Low levels of the attractive Hellmann potential in two dimensions, bounded by tangent power laws

In the continuum in two dimensions, H = −½∇² + V(r) in atomic units, with V(r) = −(1 + 10e^(−r))/r. A level (n,ℓ) has n radial nodes and angular momentum ℓ. Bound (0,0), (0,1), (1,1), (0,3), (2,0), (1,2), (0,4), (2,1) and (1,3), with errors relative to each level's binding energy.

Bounds are rounded outwards (lower ones down, upper ones up). Errors and gaps come from the printed numbers.

Here V′ = 1/r² + 10(1 + r)e^(−r)/r² is positive, and V″ = −2/r³ − 10(2 + 2r + r²)e^(−r)/r³. If V is a convex function of h(r), each tangent c + a h lies below V and bounds every level from below, by min–max. Concavity gives upper bounds. Any contact radius t is valid. The tables round the best t, and give the tangent's a and c, the level in the potential a h, and the bound that results. Errors are measured from the middle of the node count's intervals, in the last table.

For h = −1/r, rV″ + 2V′ = −10e^(−r) is negative, so V is concave in h. Then a = 1 + 10(1 + t)e^(−t) and c = 10e^(−t). The Coulomb levels give E ≤ c − 0.5a²/N², with N = n + ℓ + 0.5. This is best where t³V′ = t + 10t(1 + t)e^(−t) equals N².
level | N | t | a | c | level of a h | upper | error
(0,0) | 0.5 | 0.023 | 10.997395 | 9.773 | −241.885 | −232.11 | 0.048%
(0,1) | 1.5 | 0.21 | 10.8081 | 8.106 | −25.959 | −17.85 | 1.5%
(1,1) | 2.5 | 0.65 | 9.614 | 5.220 | −7.394 | −2.17 | 25%
(0,3) | 3.5 | 12.2 | 1.0007 | 0.00005 | −0.04087 | −0.0408 | 4.0%
(2,0) | 2.5 | 0.65 | 9.614 | 5.220 | −7.394 | −2.17 | 28%
(1,2) | 3.5 | 12.2 | 1.001 | 0.0001 | −0.0409 | −0.040 | 79%
(0,4) | 4.5 | 20 | 1.00000 | 2×10⁻⁸ | −0.0246914 | −0.024691 | 0.055%
(2,1) | 3.5 | 12.2 | 1.001 | 0.0001 | −0.0409 | −0.040 | 88%
(1,3) | 4.5 | 20 | 1.000 | 2×10⁻⁸ | −0.02469 | −0.0246 | 5.1%

From below, V ≥ −11/r gives E ≥ −60.5/N²: −242.0 for (0,0), −26.9 for (0,1), −9.68 for (1,1), −4.94 for (0,3), −9.68 for (2,0), −4.94 for (1,2), −2.99 for (0,4), −4.94 for (2,1) and −2.99 for (1,3).

A validated node count gives the true levels. They are shown with the gap between the best bounds above, the uncertified mean radius, and the local power 1 + rV″/V′ there:
level | E between | envelope gap | ⟨r⟩ | power
(0,0) | −232.223 and −232.222 | 4.3% | 0.0455 | −1.00
(0,1) | −18.127 and −18.126 | 50% | 0.280 | −1.06
(1,1) | −2.905 and −2.904 | 259% | 0.948 | −1.41
(0,3) | −0.04251 and −0.04250 | 11500% | 12.8 | −1.00
(2,0) | −3.031 and −3.030 | 248% | 0.988 | −1.43
(1,2) | −0.1883 and −0.1882 | 2600% | 3.24 | −2.55
(0,4) | −0.0247046 and −0.0247045 | 12000% | 22.5 | −1.00
(2,1) | −0.3414 and −0.3413 | 1440% | 2.83 | −2.45
(1,3) | −0.02593 and −0.02592 | 11400% | 24.0 | −1.00

Of the eight steps between these levels in order of energy, the envelopes prove (0,0) < (0,1) and (0,1) < (2,0).